Rotational levels of ¹¹B³²S up to J = 80

For the ²Σ⁺ state of ¹¹B³²S, with electron spin ignored, let ρ = r/(1.621 Å) > 0 be the scaled bond length and z = 1 − 1/ρ. At rotational quantum number J, in cm⁻¹,

H_J = 0.7834(−d²/dρ² + J(J + 1)/ρ²) + V, V = 443000z² − 347000z³ − 738000z⁴ − 429000z⁵ + 11000000z⁶.

The constant B = 0.7834 belongs to the reduced mass 8.1894 u. V was fitted to CCSD(T)/def2-TZVPP energies from 1.40 to 1.94 Å (rms error 5 cm⁻¹ about its unrounded minimum) and made to keep a single well outside that range; the rounded numbers define H_J.

Bound the lowest eigenvalue E(J) for J ≤ 80, and the rotational constant B₀ = 0.7834⟨1/ρ²⟩ of the J = 0 state. All claims are about this model, not about experiment.

Bounds, including the coefficients of linear ones, the range of B₀'s percentage change and any figure marked "at least", are rounded outwards (lower ones down, upper ones up). Gaps and percentages come from the printed numbers.

By Sturm's theorem V ≥ 345400z² for all z < 1. The right side is Kratzer's potential, 345400/ρ² − 690800/ρ + 345400. Its 1/ρ² term joins the centrifugal one, leaving a Coulomb problem at any J. With g = 345400/0.7834 = 440898.647 and n = ½ + √(g + (J + ½)²),

E(J) ≥ 345400·(1 − g/n²).

At J = 0, n = 664.502181 and E ≥ 519; at J = 80, n = 669.363885 and E ≥ 5511. The curve 345000z², also under V and with its own g = 440388.052, gives a lower bound β on the next level when n is raised by 1.

Trial functions ρ^p exp(−bρ) have rational moments. For J = 0 take p = 749.6 and b = 748, so that (1499.2 − k)⟨zᵏ⁺¹⟩ = (3.2 − 2k)⟨zᵏ⟩ + k⟨zᵏ⁻¹⟩ and ⟨z⟩ = 0.00213, ⟨z²⟩ = 0.000669177, ⟨z³⟩ = 2.49×10⁻⁶, ⟨z⁴⟩ = 1.34×10⁻⁶, ⟨z⁵⟩ = 2.38×10⁻⁹ and ⟨z⁶⟩ = 4.46×10⁻⁹. The kinetic energy is 0.7834·748²/1498.2 = 292.561 and ⟨V⟩ = 296.446 − 0.865 − 0.987 − 0.001 + 0.049. The sum ε, rounded up below, is an upper bound, and with the variance σ² Temple's lower bound is ε − σ²/(β − ε).

J | Kratzer's bound | p | b | ε | σ² | β | Temple's bound
0 | 519 | 749.6 | 748 | 587.21 | 217 | 1554 | 586.97
20 | 847 | 749.15 | 747 | 914.82 | 218 | 1881 | 914.58
40 | 1796 | 748.8 | 745 | 1863.66 | 222 | 2825 | 1863.42
60 | 3357 | 746.45 | 740 | 3425.60 | 230 | 4379 | 3425.35
80 | 5511 | 743.2 | 733 | 5587.23 | 244 | 6523 | 5586.95

At J = 80 the gap between the bounds, relative to the rotational energy 5000, is 1.5% with Kratzer's curve (200 ms) and 0.0056% with Temple's (60 ms, given β). Mixing in the powers ρ^(p−2) to ρ^(p+2) gives [5587.14739, 5587.14746], or 1.4×10⁻⁶% (5 ms, given β, p and b), and with ρ^(p−4) to ρ^(p+4) the gap is 2.0×10⁻⁷% (6 ms). Those nine functions give 587.14085 ≤ E(0) ≤ 587.14086, 914.74807 ≤ E(20) ≤ 914.74808, 1863.58770 ≤ E(40) ≤ 1863.58771, 3425.53019 ≤ E(60) ≤ 3425.53020 and 5587.14744 ≤ E(80) ≤ 5587.14745.

H_J is linear in λ = J(J + 1), so E is a minimum of linear functions and concave in λ. It lies above the chord from λ = 0 to 6480, and below the line given by the J = 0 trial function, whose ⟨1/ρ²⟩ is 1496²/(1499.2·1498.2). For all 81 values of J at once,

587.14 + 0.771605λ ≤ E(J) ≤ 587.21 + 0.78058λ.

At J = 40 (λ = 1640) this reads 1852.5722 ≤ E ≤ 1867.3612. The chord loses 11 there, against 68 for Kratzer's curve.

B₀ is the slope at λ = 0, so it lies between the slopes of the chords on either side. The operator is just as well defined for the unphysical λ = ±¼. Thirteen functions give E ≥ 586.945705444 at λ = −¼, E ≤ 587.140855875 at 0 and E ≥ 587.336006129 at ¼, so 0.78060101 ≤ B₀ ≤ 0.78060173. Zero-point motion thus changes the rotational constant of ¹¹B³²S by −0.3573% to −0.3571%. Dunham's first-order estimate, with ω = 2√(0.7834·443000) and a₁ = −347000/443000 − 2, is B + 3B²(1 + a₁)/ω = 0.7806133, too high by at least 1.1×10⁻⁵.

Concavity also makes the rigid rotor E(0) + B₀λ an upper bound. Its certified excess, beside the usual centrifugal estimate (0.7834²/443000)λ², is:

J | excess | estimate
20 | [0.24519, 0.24552] | 0.244378
40 | [3.7387, 3.7400] | 3.7261
60 | [18.6103, 18.6131] | 18.5578
80 | [58.2879, 58.2927] | 58.172

At J = 80 the estimate is too low by at least 0.11.

Gaps and ratios use the printed bounds unless stated. Intermediate decimals and uncertified values are each rounded from full precision.